The ground-state spin of Ni₅Cr₂Cu₂ as a triangle of triangles

Sites 1, 6 are Cr³⁺ (s = 3/2); sites 2, 5 are Cu²⁺ (s = 1/2); sites 3, 4, 7, 8, 9 are Ni²⁺ (s = 1). H = Σ J Sᵢ·Sⱼ over 12 bonds (model values, cm⁻¹):
J = 40 on 2–3, 4–5
J = 20 on 1–2, 1–3, 1–9, 4–6, 5–6, 6–7
J = −8 on 7–8, 7–9, 8–9
J = −4 on 3–4
Without diagonalizing, which total spin from 0 to 9 has the least energy E(S)? M is the total Sᶻ.

Bounds are rounded outwards (lower ones down, upper ones up). Differences and the percentage come from the printed bounds.

Lieb–Mattis fails on the loop 1–2–3–1, with its 3 antiferromagnetic bonds. A best collinear state turns 3, 4, 7, 8, 9 down and frustrates 1–2, 5–6, for an energy −218 + 2×30 = −158 and |M| = 1.

S(A) sums the spins on the sites A, and a ⊗ b → c gives the sizes of two spins and of their sum. In a coupled state Sᵢ acts as gᵢS(A) (projection theorem), with g = 1 at first. Joining A to B adds the energy K times the product S(A)·S(B), where K = Σ J gᵢgⱼ over the bonds between them:
  S₆ with S₇, 3/2 ⊗ 1 → 1/2: product (0.75 − 3.75 − 2)/2 = −2.5, K = 20, energy −50; g scales by (3.75 − 2.5)/0.75 = 5/3 and −2/3.
  S₅ with S(6,7), 1/2 ⊗ 1/2 → 1: product (2 − 0.75 − 0.75)/2 = 0.25, K = 20×(5/3) = 100/3, energy 25/3; g scales by 1/2 and 1/2.
  S₄ with S(5,6,7), 1 ⊗ 1 → 0: product (0 − 2 − 2)/2 = −2, K = 40×(1/2) + 20×(5/6) = 110/3, energy −220/3.
  S₂ with S₃, 1/2 ⊗ 1 → 1/2: product (0.75 − 0.75 − 2)/2 = −1, K = 40, energy −40; g scales by (0.75 − 1)/0.75 = −1/3 and 4/3.
  S(2,3) with S₉, 1/2 ⊗ 1 → 3/2: product (3.75 − 0.75 − 2)/2 = 0.5, K = 0, energy 0; g scales by (0.75 + 0.5)/3.75 = 1/3 and 2/3.
  S₁ with S(2,3,9), 3/2 ⊗ 3/2 → 0: product (0 − 3.75 − 3.75)/2 = −3.75, K = 20×(−1/9) + 20×(4/9) + 20×(2/3) = 20, energy −75.
So min E ≤ −50 + 25/3 − 220/3 − 40 − 75 = −230, with S = 1 carried by S₈. A matrix-product state certifies E(1) ≤ −239.97. Any sector with a lower bound above that is out.

Split H − 50M into solvable pieces, whose minima add up to a lower bound. M′ is a piece's own M:
  20 S₁·S₉ − 30M′ is least at 3/2 ⊗ 1 → 1/2: 20×(−2.5) − 30×(1/2) = −65; likewise S₆·S₇
  20 S₂·S₃ − 30M′ is least at 1/2 ⊗ 1 → 1/2: 20×(−1) − 30×(1/2) = −35; likewise S₄·S₅
  −4 S₃·S₄ is least at 1 ⊗ 1 → 2: 4×(−1) = −4
  −8 S₇·S₈ is least at 1 ⊗ 1 → 2: 8×(−1) = −8; likewise S₈·S₉
  −8 S₇·S₉ is least at 1 ⊗ 1 → 2: 8×(−1) = −8
  10 S(1,2,3)² − 20M′ is least at spin 0: 10×0 − 20×0 = 0; likewise S(4,5,6)²
Bonds in several pieces get their full J: 2×20 = 40 on 2–3 (and bonds equivalent by symmetry). The pieces' fields total 30 + 20 = 50 on 1…6; 30 on 7, 9; 0 on 8. The field missing on single spins costs at most 2×20×1 + 50×1 = 90. Subtract the squares' s(s+1) terms, 130. The sum is −2×65 − 2×35 − 4 − 2×8 − 8 − 90 − 130 = −448, so at M = S, E(S) ≥ −448 + 50S. That reaches −239.97 at S ≈ 4.16, and excludes S ≥ 5.

A moment bound minimizes ⟨H⟩ requiring only ⟨O†O⟩ ≥ 0 for spin polynomials O of a given degree (at degree 3, scalars and vectors on connected sites), and that S² acts as S(S+1) in the moments used. Optimality adds two facts about a sector's lowest state: ⟨[H, Sᵢ·Sⱼ×Sₖ]⟩ = 0, and ⟨[O, [H, O]]⟩ ≥ 0 for O = Σ c Sᵢ·Sⱼ. Certified bounds on E(S) (costs are for S = 1), with a dash where one wasn't run:
S | multiplets | degree 1 (20 moments, <0.1 s) ≥ | degree 2 (330, 0.2 s) ≥ | + optimality (330, 0.5 s) ≥ | + degree 3 (1069, 1 s) ≥ | trial ≤
0 | 166 | −259.93 | −218.18 | −217.64 | −214.54 | −213.46
1 | 436 | −304.43 | −241.02 | −240.73 | −240.05 | −239.97
2 | 555 | −312.84 | −229.32 | −228.51 | −226.42 | −224.54
3 | 514 | −299.64 | −206.89 | – | – | –
4 | 374 | −270.99 | −174.34 | – | – | –
The spins not listed are already excluded.

Degree 1 removes none; degree 2 removes S = 0, 2, 3 and 4. E(1) is enclosed to 0.08 cm⁻¹ (0.033% of 239.97). So the ground state has S = 1, as the collinear state suggests. The lowest level of another spin lies between −226.42 + 239.97 = 13.55 and −224.54 + 240.05 = 15.51 cm⁻¹ higher.

Uncertified mean ⟨Sᶻᵢ⟩ at M = S = 1 in the last relaxation (trial state in brackets): −0.53 (−0.53) on {1,6}, −0.06 (−0.06) on {2,5}, 0.23 (0.23) on {3,4}, 0.42 (0.42) on {7,9}, 0.88 (0.87) on {8}. Over all sites they add up to M, apart from rounding.